The Hartree–Fock weight in HSiAs, from energy moments

HSiAs is linear, in the order H–Si–As along z. It has Si–H = 1.49 Å and Si–As = 2.06 Å. Ĥ is the Coulomb Hamiltonian of 10 electrons (38 more are frozen) in 9 orbitals: 10σ² 11σ² 12σ² 5π⁴ of Hartree–Fock (RHF) in cc-pVDZ, and the 4 virtual combinations closest to the STO-3G space. Its rounded integrals define a finite-basis problem, not the continuum one. Energies are in mEh, with totals counted from E(RHF) = −2523.616 Eh. The Fock levels are 10σ −795 (60% on As), 11σ −636 (42% on Si), 12σ −418 (61% on As), 5π −309 (61% on As), 6π 138 (61% on Si), 13σ 180 and 14σ 626 (57% on Si). Percentages are uncertified weights of orbitals on atoms and, below, of vectors in excitations i → a of the RHF determinant (only the largest are listed).

ψ is the lowest of 1436 ¹A₁ states (in C₂v), with energy E₀. Bound w = |⟨Φ|ψ⟩|², for the RHF determinant Φ, from its Lanczos coefficients a_k (diagonal) and b_k, which encode its energy moments, and a sharp floor under the second level. Bounds are rounded outwards. Widths are taken from the printed bounds; other table entries, intermediate steps and diagnostics use unrounded values.

As exceptions, (V/D)², the share of the variance and the share of the slack come from the printed numbers.

The second ¹A₁ level (92% 5π → 6π), rounded down, is β = 119. A verified Cholesky factorization of Ĥ − β plus a rank-one term proves that only ψ lies below it (this step needs the whole matrix, and is not timed below). So w is Φ's whole weight below 119. These are the heaviest excitations in ψ, each with the norm V and mean energy D of its part of ĤΦ, and the first-order weight (V/D)² (all uncertified):
excitation | coupling V | energy D | (V/D)² | weight in ψ
5π² → 6π² | 170 | 704 | 0.058 | 0.049
12σ 5π → 6π 13σ | 129 | 850 | 0.023 | 0.015
10σ 5π → 6π 13σ | 72 | 1115 | 0.0042 | 0.0053
12σ² → 13σ² | 63 | 797 | 0.0062 | 0.0045
11σ² → 13σ² | 66 | 1150 | 0.0033 | 0.0031

Their V² make up 60% of the variance, b₁² = 312.43². With a₁ = 0, Cantelli's inequality gives w ≥ 119²/(119² + 312.43²) ≈ 0.126. Next, a₂ = 1182.48, so the Ritz values are 591.24 ∓ √(591.24² + 312.43²) = −77.47 and 1259.95. As E₀ is below the first, averaging (Ĥ − 1259.95)² in Φ gives w ≤ (312.43² + 1259.95²)/1337.42² ≈ 0.943 (Gauss). For the other side, the pivots of the Lanczos matrix minus β start from d₁ = −119, with d₂ = 1182.48 − 119 + 312.43²/119 = 1883.8. Closing the chain with a* = β + b₂²/d₂ = 119 + 610.80²/1883.8 = 317.0 makes β an eigenvalue, with the levels −168, 119 and 1548.5 (Gauss–Radau) and the lowest eigenvector (1, −0.5376, 0.6770). No spectrum with these moments has less weight below β (Chebyshev–Markov–Stieltjes), so w ≥ 1/(1 + 0.5376² + 0.6770²) ≈ 0.572.

Repeating this for 10 steps (19 ms to find a_k and b_k), the lowest levels also enclose E₀ (Lehmann, Ritz). The last column uses the uncertified w = 0.8946:
k | a_k | b_k | d_k | a* | E₀ ≥ | E₀ ≤ | w ≥ | w ≤ | width/(1 − w)
1 | 0 | 312 | −119 | −701 | −820.3 | 0 | 0.126 | 1 | 8.3
2 | 1182 | 611 | 1884 | 317 | −168.0 | −77.4 | 0.572 | 0.943 | 3.5
3 | 1878 | 927 | 1561 | 669 | −111.6 | −90.1 | 0.785 | 0.917 | 1.3
4 | 2363 | 1202 | 1694 | 972 | −100.3 | −93.3 | 0.854 | 0.907 | 0.50
5 | 2868 | 1602 | 1896 | 1473 | −97.3 | −94.3 | 0.876 | 0.902 | 0.25
6 | 3806 | 2059 | 2333 | 1936 | −96.3 | −94.8 | 0.885 | 0.899 | 0.13
7 | 3825 | 1684 | 1889 | 1620 | −95.77 | −95.11 | 0.8898 | 0.8970 | 0.068
8 | 3368 | 1455 | 1748 | 1330 | −95.56 | −95.26 | 0.8921 | 0.8957 | 0.034
9 | 3110 | 1461 | 1780 | 1318 | −95.46 | −95.33 | 0.8934 | 0.8951 | 0.016
10 | 2987 | 1312 | 1669 | 1150 | −95.406 | −95.357 | 0.89403 | 0.89479 | 0.0072

At k = 3, 83% of the slack is in the lower bound, whose spectrum puts 0.16 at 119. The true second level has no weight, and the heaviest excited levels have 0.011 at 261 (80% 5π² → 6π²), 0.0084 at 628 (26% 12σ 5π² → 6π² 13σ) and 0.012 at 826 (13% 11σ 5π² → 6π² 13σ), uncertified. Lowering β to 12 or −52 would leave w ≥ 0.563 or 0.155. Knowing E₀ = −95.37 would give Eckart's w ≥ 119/214.37 ≈ 0.555, and Gordon's w ≤ 1/(1 + (95.37/312.43)²) ≈ 0.915, and then [0.841, 0.902] at k = 2, [0.880, 0.898] at k = 3 and [0.8899, 0.8960] at k = 4.

Varying Si–As, with new orbitals each time:
Si–As | b₁ | a₂ | b₂ | β | w ≥ (Cantelli) | w at k = 2 | w later | heaviest excitation
1.80 Å | 299 | 1274 | 611 | 187 | 0.281 | [0.721, 0.953] | [0.9198, 0.9224] at k = 7 | 3.5% 5π² → 6π²
2.06 Å | 312 | 1182 | 611 | 119 | 0.126 | [0.572, 0.943] | [0.8921, 0.8957] at k = 8 | 4.9% 5π² → 6π²
2.40 Å | 318 | 1071 | 615 | 46 | 0.020 | [0.335, 0.930] | [0.8365, 0.8415] at k = 10 | 6.6% 5π² → 6π²
2.80 Å | 289 | 963 | 605 | −10 | none | [0.112, 0.929] | [0.7270, 0.7306] at k = 14 | 7.0% 5π² → 6π²
3.30 Å | 255 | 920 | 566 | −39 | none | [0.015, 0.938] | [0.6632, 0.6681] at k = 18 | 8.0% 12σ 5π → 6π 13σ

So w falls at each step from 1.80 Å to 3.30 Å.